The saturation field of a Heisenberg magnet on a graph of six sites and ten bonds

Site i has spin sᵢ and spin vector Sᵢ (ħ = 1). When −BΣᵢ Sᵢᶻ is added, the fully polarized state is a ground state exactly when B ≥ B*. Enclose B* for
  (a) H = S₁·S₂ + S₁·S₃ + S₁·S₄ + S₂·S₅ + S₂·S₆ + S₃·S₄ + S₃·S₅ + S₃·S₆ + S₄·S₅ + S₄·S₆, with all spins 3/2
  (b) H = 2S₁·S₂ + S₁·S₃ + S₁·S₄ + 2S₂·S₅ + 2S₂·S₆ + 2S₃·S₄ + S₃·S₅ + S₃·S₆ + S₄·S₅ + S₄·S₆, with all spins 1/2
  (c) H = S₁·S₂ + S₁·S₃ + S₁·S₄ + S₂·S₅ + S₂·S₆ + S₃·S₄ + S₃·S₅ + S₃·S₆ + S₄·S₅ + S₄·S₆, with all spins 1/2
  (d) H = S₁·S₂ + S₁·S₃ + S₁·S₄ + S₂·S₅ + S₂·S₆ + S₃·S₄ + S₃·S₅ + S₃·S₆ + S₄·S₅ + S₄·S₆, with all spins 1

(a) Put nᵢ = sᵢ − Sᵢᶻ ≥ 0 and let J be the couplings. Counted from the polarized state, the energy is Σ Jnᵢnⱼ + Σ (B − Σⱼ Jsⱼ)nᵢ plus the transverse exchange. With |A|² = A†A, that exchange is the cross part of W/2, where
  W = (1/3)|3S₁⁺ + S₂⁺ + S₃⁺ + S₄⁺|² + (1/3)|S₂⁺ + S₃⁺ + S₄⁺ + 3S₅⁺|² + (1/3)|S₂⁺ + S₃⁺ + S₄⁺ + 3S₆⁺|² + |−S₂⁺ + S₃⁺|² + |S₂⁺ − S₄⁺|².
The rest of W is Σ κᵢSᵢ⁻Sᵢ⁺, and Sᵢ⁻Sᵢ⁺ = nᵢ(2sᵢ + 1 − nᵢ) ≤ 2sᵢnᵢ. Both W and Σ Jnᵢnⱼ are nonnegative and can be dropped. So no number of flips lowers the energy once B ≥ Σⱼ Jsⱼ + κᵢsᵢ at every site:
site | Σⱼ Jsⱼ | κᵢ | field
1 | 9/2 | 3 | 9
2 | 9/2 | 1/3 + 1/3 + 1/3 + 1 + 1 = 3 | 9
3 | 6 | 1/3 + 1/3 + 1/3 + 1 = 2 | 9
4 | 6 | 1/3 + 1/3 + 1/3 + 1 = 2 | 9
5 | 9/2 | 3 | 9
6 | 9/2 | 3 | 9
So B* ≤ 9.

One magnon, made by Σ uᵢSᵢ⁻, lowers the energy if B < Σ Jsᵢsⱼ(uᵢ − uⱼ)²/Σ sᵢuᵢ². With u = (1, −1, −1, −1, 1, 1),
  B* ≥ [(81/4)·2²]/[9·1²] = 9. The bounds meet, so B* = 9.

(b) Now
  W = (1/3)|2S₁⁺ + 3S₂⁺ + 2S₅⁺ + 2S₆⁺|² + (1/4)|S₁⁺ + 4S₃⁺ + 2S₄⁺ + S₅⁺ + S₆⁺|² + (1/12)|S₁⁺ + 6S₄⁺ + S₅⁺ + S₆⁺|² + (5/6)|2S₁⁺ − S₅⁺ − S₆⁺|² + (5/2)|S₅⁺ − S₆⁺|².
It is enough that B reach these fields:
site | Σⱼ Jsⱼ | κᵢ | field
1 | 2 | 4/3 + 1/4 + 1/12 + 10/3 = 5 | 9/2
2 | 3 | 3 | 9/2
3 | 5/2 | 4 | 9/2
4 | 5/2 | 1 + 3 = 4 | 9/2
5 | 2 | 4/3 + 1/4 + 1/12 + 5/6 + 5/2 = 5 | 9/2
6 | 2 | 4/3 + 1/4 + 1/12 + 5/6 + 5/2 = 5 | 9/2
So B* ≤ 9/2.

With u = (−2, 4, 1, 1, −2, −2),
  B* ≥ [(3/2)·6² + (3/2)·3²]/[(3/2)·2² + (1/2)·4² + 1²] = 9/2 = 4.5. The bounds meet, so B* = 9/2 = 4.5.

(c) Now
  W = (1/3)|3S₁⁺ + S₂⁺ + S₃⁺ + S₄⁺|² + (1/3)|S₂⁺ + S₃⁺ + S₄⁺ + 3S₅⁺|² + (1/3)|S₂⁺ + S₃⁺ + S₄⁺ + 3S₆⁺|² + |−S₂⁺ + S₃⁺|² + |S₂⁺ − S₄⁺|².
It is enough that B reach these fields:
site | Σⱼ Jsⱼ | κᵢ | field
1 | 3/2 | 3 | 3
2 | 3/2 | 1/3 + 1/3 + 1/3 + 1 + 1 = 3 | 3
3 | 2 | 1/3 + 1/3 + 1/3 + 1 = 2 | 3
4 | 2 | 1/3 + 1/3 + 1/3 + 1 = 2 | 3
5 | 3/2 | 3 | 3
6 | 3/2 | 3 | 3
So B* ≤ 3.

With u = (1, −1, −1, −1, 1, 1),
  B* ≥ [(9/4)·2²]/[3·1²] = 3. The bounds meet, so B* = 3.

(d) Now
  W = (1/3)|3S₁⁺ + S₂⁺ + S₃⁺ + S₄⁺|² + (1/3)|S₂⁺ + S₃⁺ + S₄⁺ + 3S₅⁺|² + (1/3)|S₂⁺ + S₃⁺ + S₄⁺ + 3S₆⁺|² + |−S₂⁺ + S₃⁺|² + |S₂⁺ − S₄⁺|².
It is enough that B reach these fields:
site | Σⱼ Jsⱼ | κᵢ | field
1 | 3 | 3 | 6
2 | 3 | 1/3 + 1/3 + 1/3 + 1 + 1 = 3 | 6
3 | 4 | 1/3 + 1/3 + 1/3 + 1 = 2 | 6
4 | 4 | 1/3 + 1/3 + 1/3 + 1 = 2 | 6
5 | 3 | 3 | 6
6 | 3 | 3 | 6
So B* ≤ 6.

With u = (1, −1, −1, −1, 1, 1),
  B* ≥ [9·2²]/[6·1²] = 6. The bounds meet, so B* = 6.